38 particles with the Coulomb repulsion 1/r in a periodic 2D cell

38 identical classical particles lie in a periodic cell of area 38, which is a √3 : 2 rectangle. They and their images interact by v(r) = 1/r, in a uniform neutralizing background. Enclose e₀, the least value of the energy per particle e.

Bounds, including those on the frustration, are rounded outwards (lower ones down, upper ones up) after allowing for numerical error, which can move even a round value. Gaps come from the printed bounds.

The edges are 5.737, 6.624, and the wave exp(2πik·x) with indices (n₁ n₂) has k² = q/131.636, where q = 4n₁² + 3n₂². Take Ewald's split v = s + w with s = erfc(√π r)/r, and let a hat denote the Fourier transform. Then e = b + ½ Σ s(r) + ½ Σ m ŵ(k). The first sum is over a particle's partners and images, averaged over particles, and the second over k ≠ 0, with m = |Σ exp(2πik·x)|²/1444. The constant is b = [−ŝ(0) − w(0)]/2 = −2. Both sums are nonnegative, so e₀ ≥ −2.0001.

A Bravais lattice fits if its reciprocal basis has integer indices with determinant ±38. The best found are:
basis | q | first three r (partners) | ½ Σ s | ½ Σ m ŵ | e, at most
(4 −5) (6 2) | 139, 156 | 1.028 (2), 1.089 (2), 1.113 (2) | 0.02033 | 0.02033 | −1.95934
(5 −3) (1 7) | 127, 151 | 0.982 (2), 1.071 (2), 1.208 (2) | 0.022904 | 0.022904 | −1.95419
(2 −6) (5 4) | 124, 148 | 0.971 (2), 1.06 (2), 1.257 (2) | 0.02419 | 0.02419 | −1.95162
(2 6) (6 −1) | 124, 147 | 0.971 (2), 1.057 (2), 1.266 (2) | 0.024312 | 0.024312 | −1.95137
None of 304 numerical descents beats the first.

Following Delsarte and Yudin, move a function g(x) = Σ g_k cos(2πk·x)/38 from the first sum to the second. Both stay nonnegative if g lies below s summed over images and g_k ≥ −ŵ(k), and the bound rises by [g₀ − g(0)]/2. Linear programs find g, and Taylor bounds on boxes prove the inequality. Gaps are relative to the 0.0407 between b and the upper bound. Unused waves have g_k = 0, so their ½ Σ m ŵ is dropped, which is listed for the best trial on the same scale. The relaxed (dual) optimum can give an unused wave an impossible m ≤ −0.002, and the first with k² < 5.5 is named.
q up to | waves | lower bound | gap | dropped | violated | seconds
43 | 40 | −1.9963 | 91% | 50% | m(3 2) = −0.55 | 0.2
84 | 78 | −1.9849 | 63% | 50% | m(2 5) = −0.38 | 0.3
147 | 134 | −1.9806 | 52% | 26% | m(5 5) = −0.0061 | 0.5
292 | 266 | −1.96059 | 3.1% | under 0.1% | m(0 10) = −0.064 | 0.7
439 | 400 | −1.96015 | 2.0% | under 0.1% | m(6 10) = −0.19 | 1.6
652 | 596 | −1.96012 | 1.9% | under 0.1% | m(11 8) = −0.11 | 2.6
So −1.96012 ≤ e₀ ≤ −1.95934.

Some waves of the best certificate, with m averaged over those related by symmetry (uncertified; 0 means zero within the solvers' tolerance):
indices | number | q | k | ŵ | ŵ + g_k | m, relaxed | m, trial
(0 1) | 2 | 3 | 0.151 | 4.67 | 4.71 | 0 | 0
(1 0) | 2 | 4 | 0.174 | 3.80 | 3.84 | 0 | 0
(1 1) | 4 | 7 | 0.231 | 2.44 | 2.48 | 0 | 0
(1 6) | 4 | 112 | 0.922 | 0.0225 | 0.00673 | 0 | 0
(4 4) | 4 | 112 | 0.922 | 0.0225 | 0.00677 | 0 | 0
(5 2) | 4 | 112 | 0.922 | 0.0225 | 0.00667 | 0 | 0
(2 6) | 4 | 124 | 0.971 | 0.0154 | 0.0024 | 0 | 0
(5 3) | 4 | 127 | 0.982 | 0.0141 | 0.0017 | 0 | 0
(4 5) | 4 | 139 | 1.028 | 0.00973 | 0 | 0.072 | 0.50
(3 6) | 4 | 144 | 1.046 | 0.00837 | 0 | 0.14 | 0
(6 0) | 2 | 144 | 1.046 | 0.00837 | 0 | 0.026 | 0
(0 7) | 2 | 147 | 1.057 | 0.00764 | 0 | 0.078 | 0
(6 1) | 4 | 147 | 1.057 | 0.00764 | 0 | 0.11 | 0
(5 4) | 4 | 148 | 1.060 | 0.00742 | 0 | 0.33 | 0
(1 7) | 4 | 151 | 1.071 | 0.00678 | 0 | 0.27 | 0
(6 2) | 4 | 156 | 1.089 | 0.00584 | 0 | 0.21 | 0.50
(2 7) | 4 | 163 | 1.113 | 0.00475 | 0 | 0.11 | 0.50
(6 3) | 4 | 171 | 1.140 | 0.00375 | 0 | 0.099 | 0
(4 6) | 4 | 172 | 1.143 | 0.00364 | 0 | 0.080 | 0
(5 5) | 4 | 175 | 1.153 | 0.00334 | 0 | 0.023 | 0
(2 12) | 4 | 448 | 1.845 | 2.04×10⁻⁶ | 2.6×10⁻⁵ | 0 | 0.50
Over all waves, and from unrounded values, the trial's ½ Σ (ŵ + g_k) m is 4% of the gap, with 3% from (2 12), and its pairs' s − g is the rest.

The infinite triangular crystal has e = −1.960516. This cell provably frustrates it, by between 0.00039 and 0.0012 per particle.